Quantum free energy of a well with a radial sextic term at T = 1/3

With ħ and Boltzmann's constant 1, H = (p_x² + p_y²)/2 + V on the whole plane, and V = −y² + (1/2)(x² + y²)³. Bound F = −T ln Z, where Z = tr e^(−H/T).

Bounds are rounded outwards (lower ones down, upper ones up), and the gaps between them come from the printed numbers, unless stated otherwise.

Expanded, V = (1/2)x⁶ + (3/2)x⁴y² + (3/2)x²y⁴ + (1/2)y⁶ − y².

Take a Gaussian state centred at 0 with covariances [6/25, 0; 0, 7/25] in position and [25/24, 0; 0, 25/28] in momentum. By Wick, ⟨x⁶⟩ ≈ 0.20736, ⟨x⁴y²⟩ ≈ 0.048384, ⟨x²y⁴⟩ ≈ 0.056448, ⟨y⁶⟩ ≈ 0.32928 and ⟨y²⟩ ≈ 0.2800, so ⟨H⟩ ≈ 0.96726 + 0.10368 + 0.07258 + 0.08467 + 0.16464 − 0.28000 ≈ 1.11283. The covariances' product has eigenvalues (n + ½)² = 1/4, 1/4, and those Bose occupations give the entropy S = Σ[(n + 1)ln(n + 1) − n ln n] = 0. Any state has ⟨H⟩ − TS ≥ F (Gibbs–Bogoliubov), so F ≤ 1.1129.

Oscillator states |n,m⟩ of frequencies 11/5 and 9/5 have ⟨H⟩ ≈ 0.1173929n³ + 0.2582645n²m + 0.3156566nm² + 0.2143347m³ + 0.3052216n² + 0.5739210nm + 0.4793303m² + 1.621746n + 1.060074m + 1.114498, whose lowest values are 1.114, 2.868, 3.159, 6.060, 6.518, 6.867. By Peierls's inequality their Boltzmann factors sum to at most Z, so all those with n, m ≤ 17 together give F ≤ 1.1121.

From below, V = (1083/800)x² + (283/800)y² − 6859/8000 + P with P = ((1/2)x² + (1/2)y² + 19/20)(x² + y² − 19/20)² ≥ 0. Dropping P lowers every level, and leaves a harmonic well with floor −6859/8000 and ω² = 283/400, 1083/400. The floor plus Σ T ln(2 sinh(ω/2T)), about −0.8574 + 0.3927 + 0.8203, gives F ≥ 0.3556.

Golden–Thompson, tr e^(A+B) ≤ tr e^A e^B, puts F above its classical value: Z ≤ (T/2π) ∫e^(−V/T). The first factor is 0.05305, and interval arithmetic puts the integral at most 6.885, so F ≥ 0.3357.

Jensen's inequality for paths about their centroid (Feynman–Hibbs) smears V with variance 1/(12T) = 1/4 into (1/2)x⁶ + (3/2)x⁴y² + (3/2)x²y⁴ + (1/2)y⁶ + (9/4)x⁴ + (9/2)x²y² + (9/4)y⁴ + (9/4)x² + (5/4)y² + 1/8. The same formula then bounds Z from below, with an integral of at least 0.31379, so F ≤ 1.3652.

Another split, picked for its gap in a larger basis, is V = (147/32)x² + (115/32)y² − 343/64 + P with P = ((1/2)x² + (1/2)y² + 7/4)(x² + y² − 7/4)². Now keep P, and let Π project on the harmonic well's states of few quanta. The levels of ΠHΠ bound F from above. Replacing P by the smaller PΠ(ΠPΠ)⁻¹ΠP (Bazley–Fox) bounds it from below, and changes only finitely many harmonic levels, so the rest sum exactly. Gaps are relative to the estimated mean energy above V's minimum, Δ ≈ 1.58.
quanta | states | F ≥ | F ≤ | gap/Δ | time
1 | 3 | 0.800 | 1.367 | 36% | <0.01 s
2 | 6 | 0.978 | 1.026 | 3.0% | <0.01 s
4 | 15 | 0.996 | 1.018 | 1.4% | <0.01 s
6 | 28 | 0.9985 | 1.0030 | 0.28% | 0.01 s
8 | 45 | 1.00007 | 1.00095 | 0.056% | 0.02 s
12 | 91 | 1.000216 | 1.000306 | 0.0057% | 0.04 s
16 | 153 | 1.000252 | 1.000267 | 0.00095% | 0.09 s
22 | 276 | 1.0002546 | 1.0002560 | 8.9×10⁻⁵% | 0.3 s
With 28 states the first levels lie in [1.004, 1.009], [2.44, 2.47], [2.90, 2.93], [4.65, 4.70], [4.79, 4.83], [5.60, 5.64]. With the first split, 45 states would leave an unrounded gap of 5.2% of Δ.

These are the bounds on F over a range of temperatures, with each simple method's parameters chosen anew.
T | harmonic: F ≥ | classical: F ≥ | 276 states | Gaussian: F ≤ | Peierls: F ≤ | Hibbs: F ≤
2/3 | 0.146 | 0.379 | [0.894, 0.895] | 1.047 | 1.037 | 1.007
1/3 | 0.355 | 0.335 | [1.000, 1.001] | 1.113 | 1.113 | 1.366
1/6 | 0.385 | 0.135 | [1.005, 1.006] | 1.113 | 1.114 | 3.573
1/12 | 0.386 | −0.080 | [1.005, 1.006] | 1.113 | 1.114 | 23.770